The saturation field of the spin-(½, 5/2) Heisenberg dimerized J₁–J₂ chain

Each cell n ∈ ℤ has spins aₙ and bₙ of lengths ½ and 5/2 (ħ = 1), and

H = H₀ − h Sᶻ_total, with H₀ = Σₙ [aₙ·bₙ − 0.5 bₙ·aₙ₊₁ + 0.5 (aₙ·aₙ₊₁ + bₙ·bₙ₊₁)].

Bracket h_sat, the least h at which the polarized state is a ground state.

Upper bounds are rounded up, after adding a tiny safety margin.

The polarized state has ⟨H₀⟩ = 5/4 − 0.5 × 5/4 + 0.5 × 1/4 + 0.5 × 25/4 = 3.875 per cell. A magnon (one spin lowered by a step) of momentum k costs an eigenvalue of h + T, where the Hermitian matrix T has

T_aa = −1.75 + 0.5 cos k, T_bb = −2.75 + 2.5 cos k, T_ab = √5 (0.5 − 0.25 e^(−ik)).

With u = cos k, det(h + T) = h² + 3uh − 4.5h + 1.25u² − 4.5u + 3.25. This is h(h − 1.5) at k = 0 and (h − 6)(h − 1.5) at k = π. Over all k, the largest root in h occurs at k = π. Below it a magnon lowers the energy, so h_sat ≥ h₁ = 6, where det(h + T) = 1.25(u + 1)(u + 9.8).

For each spin let ν = s − Sᶻ and β = S⁺/√(2s). Then, summing the quadratic form over sites, H = const + β†(h + T)β + V, with

V = Σₙ [ν(aₙ)ν(bₙ) − 0.5 ν(bₙ)ν(aₙ₊₁) + 0.5 [ν(aₙ)ν(aₙ₊₁) + ν(bₙ)ν(bₙ₊₁)] + (h − 2.75) ν(bₙ)(ν(bₙ) − 1)/5].

At h = 6, with |A|² = A†A, β†(h + T)β = Σₙ [(1/10) |5a⁺ₙ + b⁺ₙ|² + (1/20) |b⁺ₙ − 5a⁺ₙ₊₁|² + (1/4) |a⁺ₙ + a⁺ₙ₊₁|² + (1/4) |b⁺ₙ + b⁺ₙ₊₁|²]. Magnons attract through ν(bₙ)ν(aₙ₊₁), so h₁ might not suffice.

From above, H is the sum of the translates of

K = (1/2) (a₁·b₁ + a₂·b₂ + a₁·a₂ + b₁·b₂) − (1/2) b₁·a₂ − h[(1/2) (aᶻ₁ + aᶻ₂ + bᶻ₁ + bᶻ₂)],

whose polarized state lies below all its states with 1, 2, 3 and 4 magnons beyond h ≈ 6.00000, 5.500, 5.000 and 4.500 respectively (no larger number needs more than the highest of these), so h_sat ≤ 6.00001.

So 6 ≤ h_sat ≤ 6.00001, which is within 0.00001 of h₁.

With coupling g on aₙ·aₙ₊₁ + bₙ·bₙ₊₁, the cluster a₁…a₃ confirms each h₁ as h_sat to 0.00001:

g | h₁ | reached at
0.25 | 4 | k = π
0.75 | (21 + √145)/4 ≈ 8.2604 | k = π
1 | (27 + √241)/4 ≈ 10.6310 | k = π
1.5 | 15.5 | k = π
2 | (51 + 3√105)/4 ≈ 20.4352 | k = π